Bounds on the magnetization curve of the spin-1/2 Heisenberg antiferromagnet on the stacked Shastry–Sutherland lattice, J = (1, 1, 1)

Spins 1/2 sit on the infinite stacked Shastry–Sutherland lattice (identical layers directly above each other). Its 3D cell has four sites (A1 to A4), and A3(0,−1,0) is A3 shifted by (0,−1,0) cells. Each cell's 14 bonds form three symmetry classes:
class 1, J₁ = 1: A1–A3, A1–A3(0,−1,0), A1–A4, A1–A4(1,0,0), A2–A3, A2–A3(−1,0,0), A2–A4, A2–A4(0,1,0) (in a layer, making sheets)
class 2, J₂ = 1: A1–A2, A3–A4(1,1,0) (in a layer, making dimers)
class 3, J₃ = 1: A1–A1(0,0,1), A2–A2(0,0,1), A3–A3(0,0,1), A4–A4(0,0,1) (between layers, making chains)
H = Σ J Sᵢ·Sⱼ − h Σ Sᶻᵢ counts each bond once, with ħ = 1. Bound the ground-state energy per site e at every h ≥ 0, and the field h* at which all spins become polarized.

Decimal bounds and ranges are rounded outwards (lower ends down, upper ends up). Gaps come from the rounded bounds.

Let c₁, c₂, c₃ be the mean of ⟨S·S⟩ over each class, and m that of ⟨Sᶻ⟩. Then e = 2c₁ + (1/2)c₂ + c₃ − hm. A piece with total spin T has Tᶻ ≤ T, so any rising line under its levels, plotted against T, is an operator inequality in Tᶻ. Averaged over the piece's symmetry copies, it holds for these means in any state. S₁, S₂, … are a piece's spins as listed, and a sum of spins shares its letter with its quantum number.

The bond A1–A3 has levels −3/4, 1/4 at T = 0, 1, so c₁ ≥ max[−3/4, 2m − 3/4].
The bond A1–A2 likewise gives c₂ ≥ max[−3/4, 2m − 3/4].
The bond A1–A1(0,0,1) likewise gives c₃ ≥ max[−3/4, 2m − 3/4].
(a) On the triangle {A1, A2, A4}, T = S₁+S₂+S₃ gives S₁·S₂ + S₁·S₃ + S₂·S₃ = (1/2)T(T+1) − 9/8. Its lowest level for each T is −3/4, 3/4 at T = 1/2, 3/2, and Tᶻ averages to 3m. So
  2c₁ + c₂ ≥ max[−3/4, (9/2)m − 3/2].
(b) On the six-arm star {A1, A3, A4, A1(0,0,1), A1(0,0,−1), A3(0,−1,0), A4(1,0,0)}, K = S₂+…+S₇ and T = S₁+K give S₁·K = (1/2)T(T+1) − (1/2)K(K+1) − 3/8. Its lowest level for each T is −1, −3/2, −2, 3/2 at T = 1/2, 3/2, 5/2, 7/2, and Tᶻ averages to 7m. So
  4c₁ + 2c₃ ≥ max[−2, (49/2)m − 43/4].

Minimizing e under these, with c₁ ≤ 1/4, c₂ ≤ 1/4, c₃ ≤ 1/4 and |m| ≤ 1/2, gives a broken line:
h | optimal c₁, c₂, c₃ | optimal m | e ≥
0 to 1 | −1/8, −1/2, −3/4 | 0 | −5/4
1 to 13/4 | −7/24, −1/6, −5/12 | 1/6 | −13/12 − (1/6)h
13/4 to 25/4 | −1/3, 5/48, −1/3 | 5/24 | −91/96 − (5/24)h
above 25/4 | 1/4, 1/4, 1/4 | 1/2 | 7/8 − (1/2)h
As e is concave in h, and its slope is at least −1/2, only the corners need proof, each by a positive combination of the inequalities:
  h = 0: e = (1/2)c₃ + (1/2)(2c₁ + c₂) + (1/2)(2c₁ + c₃) ≥ −3/8 − 3/8 − 1/2 = −5/4
  h = 1: e = (1/2)(c₃ − 2m) + (1/2)(2c₁ + c₂) + (1/2)(2c₁ + c₃) ≥ −3/8 − 3/8 − 1/2 = −5/4
  h = 13/4: e = (1/2)(c₃ − 2m) + (1/4)(4c₁ + 2c₂ − 9m) + (1/2)(2c₁ + c₃) ≥ −3/8 − 3/4 − 1/2 = −13/8
  h = 25/4: e = (c₁ − 2m) + (c₃ − 2m) + (1/4)(4c₁ + 2c₂ − 9m) ≥ −3/4 − 3/4 − 3/4 = −9/4

Trial states give upper bounds. In the cone state the spins have azimuth 0° at A1, 0° at A2, 180° at A3, 180° at A4, advancing by 0°, 0° and 180° per cell along the axes, and one polar angle θ. So e ≤ −(5/8) sin²θ + (7/8) cos²θ − (1/2)h cos θ, which is least at cos θ = (1/6)h, up to 1.
State 1 has all spins up: c₁ = 1/4, c₂ = 1/4, c₃ = 1/4 and m = 1/2, so e ≤ 7/8 − (1/2)h.

The pieces are added one at a time below. Gaps are relative to 0.625, the size of the trial energy at h = 0. The last column is what the inequalities allow once e is at most the trial energy, before that is rounded.
h | e ≥ from bonds | with (a) | with (b) | e ≤ | gap | m over its saturated value
0 | −2.625 | −1.625 | −1.250 | −0.625 (cone) | 100% | ≤ 0.52
1 | −2.625 | −1.625 | −1.250 | −0.666 (cone) | 93% | ≤ 0.61
2 | −2.625 | −1.625 | −1.417 | −0.791 (cone) | 100% | ≤ 0.69
3 | −2.625 | −1.750 | −1.584 | −1.000 (cone) | 93% | ≤ 0.77
4 | −2.625 | −1.875 | −1.782 | −1.291 (cone) | 79% | 0.02 to 0.86
5 | −2.625 | −2.042 | −1.990 | −1.666 (cone) | 52% | 0.20 to 0.94
6 | −2.625 | −2.209 | −2.198 | −2.125 (state 1) | 12% | 0.36 to 1.00

Above h = 25/4 the lower bound equals the polarized state's energy, so h* ≤ 25/4. The cone is lower than that state up to h = 6. So 6.000 ≤ h* ≤ 6.250.